Nucleation of superconductivity at a surface in a reversing magnetic field

The linearized Ginzburg–Landau operator H = −∂²/∂x² + (−i∂/∂y − A(x))² acts in the continuum half-plane, with ∂ψ/∂x = 0 at x = 0. The field B = A′ is 1 for 0 < x < 0.5, −2 for 0.5 < x < 2.5 and 1 for x > 2.5, and A(0) = 0. Enclose E, the bottom of the spectrum.

Bounds are rounded outwards (lower ones down, upper ones up), and the least values of G and the parabolas' minima are rounded down. Gaps come from the printed numbers.

Here A = x, −2x + 1.5 and x − 6 in turn. For ψ = e^(iky)f(x), the potential for f is (A − k)², with lowest level E(k).

From above, take f = −11 + 24x − 4x² on 0.5 < x < 5.5, and 0 elsewhere.
x | ∫f² | ∫f′² | ∫Af² | ∫A²f²
0.5 to 2.5 | 7936/15 | 992/3 | −6144/5 | 338368/105
2.5 to 5.5 | 5688/5 | 336 | −14184/5 | 264294/35
The best k is ⟨A⟩ ≈ −2.43936, with energy 0.4000 + 6.4643 − 5.9505, so E ≤ 0.914.

At k = −2.6, for any continuous F, expanding ∫(f′ + Ff)² ≥ 0 bounds E(k) by the least of G = F′ − F² + (A + 2.6)².
x | F | G | least
0 to 0.5 | −4.32x | 2.44 + 5.2x − 17.6624x² | 0.624
0.5 to 1 | −2.3 + 0.28x | 11.8 − 15.112x + 3.9216x² | 0.609
1 to 1.5 | −3.3 + 1.28x | 7.2 − 7.952x + 2.3616x² | 0.585
1.5 to 2 | −3.36 + 1.32x | 6.8404 − 7.5296x + 2.2576x² | 0.562
2 to 2.5 | −2.8 + 1.04x | 10.01 − 10.576x + 2.9184x² | 0.531
2.5 to 3 | −1.2 + 0.4x | 10.52 − 5.84x + 0.84x² | 0.560
3 to 3.5 | −1.92 + 0.64x | 8.5136 − 4.3424x + 0.5904x² | 0.547
3.5 to 4 | −2.06 + 0.68x | 7.9964 − 3.9984x + 0.5376x² | 0.561
4 to 4.5 | −1.9 + 0.64x | 8.59 − 4.368x + 0.5904x² | 0.564
above 4.5 | −3.52 + x | 0.1696 + 0.24x | 1.249
The boundary term has the right sign, as F(0) = 0 ≥ 0, so E(−2.6) ≥ 0.531, against an uncertified estimate of 0.783.

Outside −6 ≤ k ≤ 3, |A − k| ≥ 2.5 for 0 ≤ x ≤ 2.5. Any zero of A − k then has 2.5 magnetic lengths of uniform field on each side. Cut out with Neumann ends, that oscillator starts above 0.98|B|, and the potential is higher everywhere else, so E(k) ≥ 0.98. In between, E(k) − k² is a minimum of functions linear in k, so it's concave and lies above its chords. Fine step potentials bound E(k) at each node:
k | E(k) ≥ | parabola below E back to the last node (rounded) | its minimum
−6 | 10.258 | – | –
−3 | 0.895 | k² + 5.8790k + 9.5320 | 0.895 at −3
−2.5 | 0.783 | k² + 5.2760k + 7.7230 | 0.763 at −2.64
−2.4 | 0.793 | k² + 5.0000k + 7.0330 | 0.783 at −2.5
−2 | 0.884 | k² + 4.6275k + 6.1390 | 0.785 at −2.31
−1.6 | 0.967 | k² + 3.8075k + 4.4990 | 0.874 at −1.90
−1 | 0.997 | k² + 2.6500k + 2.6470 | 0.891 at −1.33
−0.4 | 0.893 | k² + 1.2267k + 1.2237 | 0.847 at −0.61
0 | 0.802 | k² + 0.1725k + 0.8020 | 0.794 at −0.09
0.4 | 0.959 | k² − 0.0075k + 0.8020 | 0.801 at 0.004
1 | 0.999 | k² − 1.3333k + 1.3323 | 0.887 at 0.67
1.5 | 0.999 | k² − 2.5000k + 2.4990 | 0.936 at 1.25
2 | 0.999 | k² − 3.5000k + 3.9990 | 0.936 at 1.75
2.5 | 0.999 | k² − 4.5000k + 5.9990 | 0.936 at 2.25
3 | 0.999 | k² − 5.5000k + 8.4990 | 0.936 at 2.75
The weakest stretch, −3 to −2.5, gives E ≥ 0.763.

Finite elements at k = −2.559 give E ≤ 0.78174. Adding nodes where the bound is weakest, with each E(k) bounded to five places:
nodes | weakest k | lower | gap/max abs(B) | seconds
2 | −0.99 | −15 | 7.9 | 0.4
4 | −2.57 | −1.5 | 1.1 | 0.7
7 | 2.00 | −0.01 | 0.40 | 1
11 | −1.56 | 0.688 | 0.047 | 2
16 | −2.66 | 0.7789 | 0.0014 | 2
19 | −2.56 | 0.78159 | 7.5e-5 | 3
With 19 nodes, the parabolas stay above the unrounded upper bound outside [−2.6, −2.5], so any minimizing k lies there.

At k = −2.559, ⟨x⟩ ≈ 3.09, ⟨(A − k)²⟩ ≈ 0.394 and E″ ≈ 0.99, and the regions hold 2.5e-4, 0.2453 and 0.7544 of the state (uncertified). The band dips at least 0.218 below the bulk Landau level 1.